Be³⁺ in a trap and in an electric field of 0.06, m = 2: a two-sided bound from Temple's inequality, and the terms that raise the lower bound

An electron moves at distance r from a nucleus of charge 4 fixed at the origin. A harmonic trap of frequency 0.2 is centred on the origin. An electric field of 0.06 is parallel to z. E is the lowest level with angular momentum 2 about the z axis. In atomic units
  H = −∇²/2 + V, with V = −4/r + 3z/50 + r²/50.
The task is to bound E from both sides, without a basis set. Proved bounds are rounded outwards at each step, starting from unrounded values. The window and the final percentages come from the printed energies, and a number after “at most” is rounded up.

The configurations are |z| ≤ r. The lowest state is unique and has no nodes beyond those that its symmetry forces, so it is χ times a function of r and z, where χ = (x + iy)². As ∇²χ = 0, ∇²(χf) = χΔf, where Δf = ∇²f + 2∇χ·∇f/χ. Then
  |∇r|² = 1, |∇z|² = 1, ∇r·∇z = z/r, Δr = 6/r, Δz = 0.

Let E₁ be the next level among states of this form, or the start of their continuum if there is none. On these states (H − E)(H − E₁) ≥ 0, as no level lies between. For a trial state with mean ⟨H⟩ < E₁ and variance σ² = ⟨H²⟩ − ⟨H⟩², that gives
  ⟨H⟩ − σ²/(E₁ − ⟨H⟩) ≤ E ≤ ⟨H⟩ (Temple's inequality).
E₁ may be replaced by a proved lower bound that is still above ⟨H⟩, but not by a variational estimate, which is too high. So first bound E₁ from below.

Share the kinetic energy between K = −κ∇²/2 − 4/r and L = −η²∇²/2 + 3z/50 + r²/50, with κ + η² = 1.
Take K first. This is hydrogen-like, with levels −8/(κn²), and among all states with this angular momentum about the axis there is one with n = 3 below those with n = 4. So its two lowest levels are at least K₀ = −8/(9κ) and K₁ = −1/(2κ).
Now take L. This is an oscillator with frequencies 0.2η across the axis and 0.2η along it, whose potential is lowest at −0.045. So its two lowest levels are at least L₀ = 0.7η − 0.045 and L₁ = 0.9η − 0.045.
By Weyl's inequality, E₁ is at least K₁ + L₀ and at least K₀ + L₁. Scan η from 0 to 0.95 in steps of 0.05. Some of the results, including the best, are:
  η | K₁ + L₀ | K₀ + L₁
  0 | −0.545 | −0.934
  0.3 | −0.385 | −0.752
  0.6 | −0.407 | −0.894
  0.9 | −2.047 | −3.914
  0.45 | −0.357 | −0.755
The best is η = 0.45, which proves E₁ ≥ −0.357.

So use E₁ ≥ −0.357. Now take ψ = χP exp(−S). For any function g,
  H(χg exp(−S)) = χ(Wg + ∇S·∇g − Δg/2) exp(−S), with W = V + ΔS/2 − |∇S|²/2.
The variance is the mean square of Hψ/ψ − ⟨H⟩, the deviation of the local energy. Each round shows how much of it lies in a few regions, but chooses its term by scanning a fixed list of 15 terms for P and 3 for S, with S limited to three terms in all. A constant in a denominator is tried at two values, and the better is used. Terms are ranked by the lower bound that they give. The best term, one of the next four, the one with the lowest ⟨H⟩ and a few drawn at random are shortlisted and optimized more thoroughly, and the best of them is kept. A large variational calculation, which is no part of the proof, is done first to set the regions and the constants, to measure gains and to judge when to stop.
The tables below are only computed. Those of the shortlists use unrounded values, and leave out near-ties with the best. For each state that is kept, P is optimized again after S is rounded, and ⟨H⟩ and σ² are enclosed by quadrature with rigorous error bounds.

Start with S = 1.44r and P = 1. The local energy is
  W = 0.32/r − 1.0368 + 0.06z + 0.02r²,
so its mean and variance follow from those of its terms, which are shown rounded:
  term | mean | covariances with the terms so far
  1/r | 0.48000 | 0.04608
  z | 0.00000 | 0.0000, 0.9645
  r² | 6.7515 | −0.810, 0.000, 27.68
Then ⟨H⟩ ≈ −0.74817 and σ² ≤ 0.00890. Temple's correction is at most 0.00890/0.391 ≤ 0.0228, which proves −0.7710 ≤ E ≤ −0.7481.

Round 1. Of four regions, which may overlap, those with the most variance are:
  region | probability | share of σ² | mean deviation there
  r > 4 | 6% | 45% | 0.21
  z < −1.5 | 6% | 10% | −0.07
  z > 1 | 14% | 41% | 0.12
With S = αr, some shortlisted terms for P have these values of ∇S·∇g − Δg/2:
  g = 1/(5 + r): 3/(r(5 + r)²) − α/(5 + r)² − 1/(5 + r)³
  g = r²: 2αr − 7
  g = r²z²: −r² − 11z² + 4αrz²
  g = z³: 3αz³/r − 3z
With all the parameters optimized again for each shortlisted term:
  term | its coefficient | ⟨H⟩ | σ² | lower bound
  1/(5 + r) in P | −3.5 | −0.753045 | 0.00446 | −0.76430
  r² in S | 0.045 | −0.753998 | 0.00317 | −0.76198
  z in S | 0.10 | −0.753114 | 0.00567 | −0.76742
  r² in P | −0.021 | −0.753654 | 0.00380 | −0.76324
  r²z² in P | −0.00091 | −0.749259 | 0.00782 | −0.76920
  z³ in P | −0.0043 | −0.749396 | 0.00818 | −0.7702
Keep r² in S. Rounded, S = 1.3r + 0.044r² and P = 1.
Then ⟨H⟩ ≈ −0.753970 and σ² ≤ 0.00319. Temple's correction is at most 0.00319/0.396 ≤ 0.00806, which proves −0.76204 ≤ E ≤ −0.75397.

Round 2. Of four regions, which may overlap, those with the most variance are:
  region | probability | share of σ² | mean deviation there
  r > 4 | 3% | 10% | 0.01
  z < −1.5 | 5% | 26% | −0.13
  z > 1 | 13% | 32% | 0.085
With S = αr + βr², some shortlisted terms for P have these values of ∇S·∇g − Δg/2:
  g = z: αz/r + 2βz
  g = rz: −4z/r + 2αz + 4βrz
  g = rz²: −r − 5z²/r + 3αz² + 6βrz²
With all the parameters optimized again for each shortlisted term:
  term | its coefficient | ⟨H⟩ | σ² | lower bound
  z² in S | 0.0051 | −0.753963 | 0.00316 | −0.76192
  z in P | −0.077 | −0.758986 | 4.51×10⁻⁴ | −0.76011
  rz in P | −0.025 | −0.758728 | 7.65×10⁻⁴ | −0.76063
  z in S | 0.079 | −0.759066 | 4.14×10⁻⁴ | −0.76010
  rz² in P | −0.0022 | −0.753929 | 0.00315 | −0.76187
Keep z in S. Rounded, S = 1.294r + 0.043r² + 0.08z and P = 1.
Then ⟨H⟩ ≈ −0.759069 and σ² ≤ 4.14×10⁻⁴. Temple's correction is at most 4.14×10⁻⁴/0.402 ≤ 0.00103, which proves −0.76010 ≤ E ≤ −0.75906.

Round 3. Of four regions, which may overlap, those with the most variance are:
  region | probability | share of σ² | mean deviation there
  r > 4 | 3% | 24% | 0.011
  z < −1.5 | 7% | 32% | −0.039
  z > 1 | 10% | 25% | 0.021
With S = αr + βr² + γz, some shortlisted terms for P have these values of ∇S·∇g − Δg/2:
  g = rz: −4z/r + 2αz + γr + γz²/r + 4βrz
  g = z²: −1 + 2αz²/r + 2γz + 4βz²
  g = z³: −3z + 3αz³/r + 3γz² + 6βz³
  g = r: −3/r + α + γz/r + 2βr
  g = 1/(1 + r): 3/(r(1 + r)²) − α/(1 + r)² − γz/(r(1 + r)²) − 2βr/(1 + r)² − 1/(1 + r)³
With all the parameters optimized again for each shortlisted term:
  term | its coefficient | ⟨H⟩ | σ² | lower bound
  rz in P | −0.016 | −0.7595121 | 9.65×10⁻⁵ | −0.759752
  z² in P | no gain (meaning under about 1% of what is left to gain)
  z³ in P | −0.0019 | −0.7592244 | 3.27×10⁻⁴ | −0.760038
  r in P | −0.12 | −0.7590793 | 3.55×10⁻⁴ | −0.759963
  1/(1 + r) in P | 0.20 | −0.7590803 | 3.53×10⁻⁴ | −0.759959
Keep rz in P. Rounded, S = 1.296r + 0.041r² + 0.06z and P = 1 − 0.016rz.
Then ⟨H⟩ ≈ −0.7595042 and σ² ≤ 1.01×10⁻⁴. Temple's correction is at most 1.01×10⁻⁴/0.402 ≤ 2.52×10⁻⁴, which proves −0.759757 ≤ E ≤ −0.759504.

Round 4. Of four regions, which may overlap, those with the most variance are:
  region | probability | share of σ² | mean deviation there
  r < 1.2 | 6% | 17% | −0.002
  r > 4 | 4% | 56% | 0.029
  z < −1.5 | 8% | 28% | −0.003
With S = αr + βr² + γz, some shortlisted terms for P have these values of ∇S·∇g − Δg/2:
  g = r³: −12r + 3αr² + 3γrz + 6βr³
  g = r²: −7 + 2αr + 2γz + 4βr²
With all the parameters optimized again for each shortlisted term:
  term | its coefficient | ⟨H⟩ | σ² | lower bound
  1/(1 + r) in P | 0.19 | −0.7595621 | 2.83×10⁻⁵ | −0.759632
  1/(1 + r − z) in P | 0.037 | −0.7595302 | 7.57×10⁻⁵ | −0.759718
  r³ in P | −0.0016 | −0.7595567 | 3.76×10⁻⁵ | −0.759650
  z²/(5 + r) in P | 0.013 | −0.7595155 | 9.24×10⁻⁵ | −0.759745
  r² in P | 0.032 | −0.7595401 | 3.27×10⁻⁵ | −0.759621
Keep r² in P, although 1/(1 + r) in P gives a lower ⟨H⟩. Rounded, S = 1.32r + 0.062r² + 0.053z and P = 1 − 0.022rz + 0.0315r².
Then ⟨H⟩ ≈ −0.75954016 and σ² ≤ 3.28×10⁻⁵. Temple's correction is at most 3.28×10⁻⁵/0.402 ≤ 8.16×10⁻⁵, which proves −0.7596218 ≤ E ≤ −0.7595401.

Round 5. Of four regions, which may overlap, those with the most variance are:
  region | probability | share of σ² | mean deviation there
  r > 4 | 3% | 59% | −0.001
  z < −1.5 | 8% | 55% | −0.011
  z > 1 | 10% | 24% | 0.0009
With S = αr + βr² + γz, some shortlisted terms for P have these values of ∇S·∇g − Δg/2:
  g = 1/(10 + r²): 7/(10 + r²)² − 2αr/(10 + r²)² − 2γz/(10 + r²)² − 4βr²/(10 + r²)² − 4r²/(10 + r²)³
  g = z: αz/r + γ + 2βz
With all the parameters optimized again for each shortlisted term:
  term | its coefficient | ⟨H⟩ | σ² | lower bound
  1/(10 + r²) in P | −0.97 | −0.75955217 | 2.47×10⁻⁵ | −0.7596135
  1/(1 + r) in P | 0.11 | −0.75956077 | 1.84×10⁻⁵ | −0.7596066
  1/(5 + r − z) in P | 0.55 | −0.75955650 | 2.28×10⁻⁵ | −0.7596132
  r in P | −0.020 | −0.75954203 | 3.16×10⁻⁵ | −0.7596206
  z in P | 0.064 | −0.75957710 | 4.94×10⁻⁶ | −0.7595894
Keep z in P. Rounded, S = 1.323r + 0.064r² + 0.124z and P = 1 − 0.014rz + 0.0352r² + 0.064z.
Then ⟨H⟩ ≈ −0.75957543 and σ² ≤ 5.71×10⁻⁶. Temple's correction is at most 5.71×10⁻⁶/0.402 ≤ 1.43×10⁻⁵, which proves −0.7595898 ≤ E ≤ −0.7595754.

Round 6. Of four regions, which may overlap, those with the most variance are:
  region | probability | share of σ² | mean deviation there
  r > 4 | 3% | 51% | −0.0016
  z < −1.5 | 8% | 44% | −0.0037
  z > 1 | 9% | 21% | 0.0002
With all the parameters optimized again for each shortlisted term:
  term | its coefficient | ⟨H⟩ | σ² | lower bound
  z²/(1 + r) in P | 0.0064 | −0.759580639 | 1.91×10⁻⁶ | −0.75958538
  1/(10 + r²) in P | −0.45 | −0.759577703 | 4.04×10⁻⁶ | −0.75958773
  1/(5 + r + z) in P | 0.34 | −0.759579768 | 2.84×10⁻⁶ | −0.75958682
  r³ in P | −0.0032 | −0.759580692 | 1.01×10⁻⁶ | −0.75958319
  z³ in P | −0.00015 | −0.759577398 | 4.75×10⁻⁶ | −0.75958919
Keep r³ in P. Rounded, S = 1.3326r + 0.046r² + 0.105z and P = 1 − 0.0168rz + 0.026r² + 0.046z − 0.00317r³.
Then ⟨H⟩ ≈ −0.759580673 and σ² ≤ 1.02×10⁻⁶. Temple's correction is at most 1.02×10⁻⁶/0.402 ≤ 2.54×10⁻⁶, which proves −0.75958322 ≤ E ≤ −0.75958067.
Only six rounds were planned, so stop here.

The window is 2.6×10⁻⁶ wide. The large variational calculation gives E ≈ −0.75958161 and E₁ ≤ −0.236 (computed). So 63% of the window lies below E, and a better bound on E₁ could cut Temple's correction by at most 24%.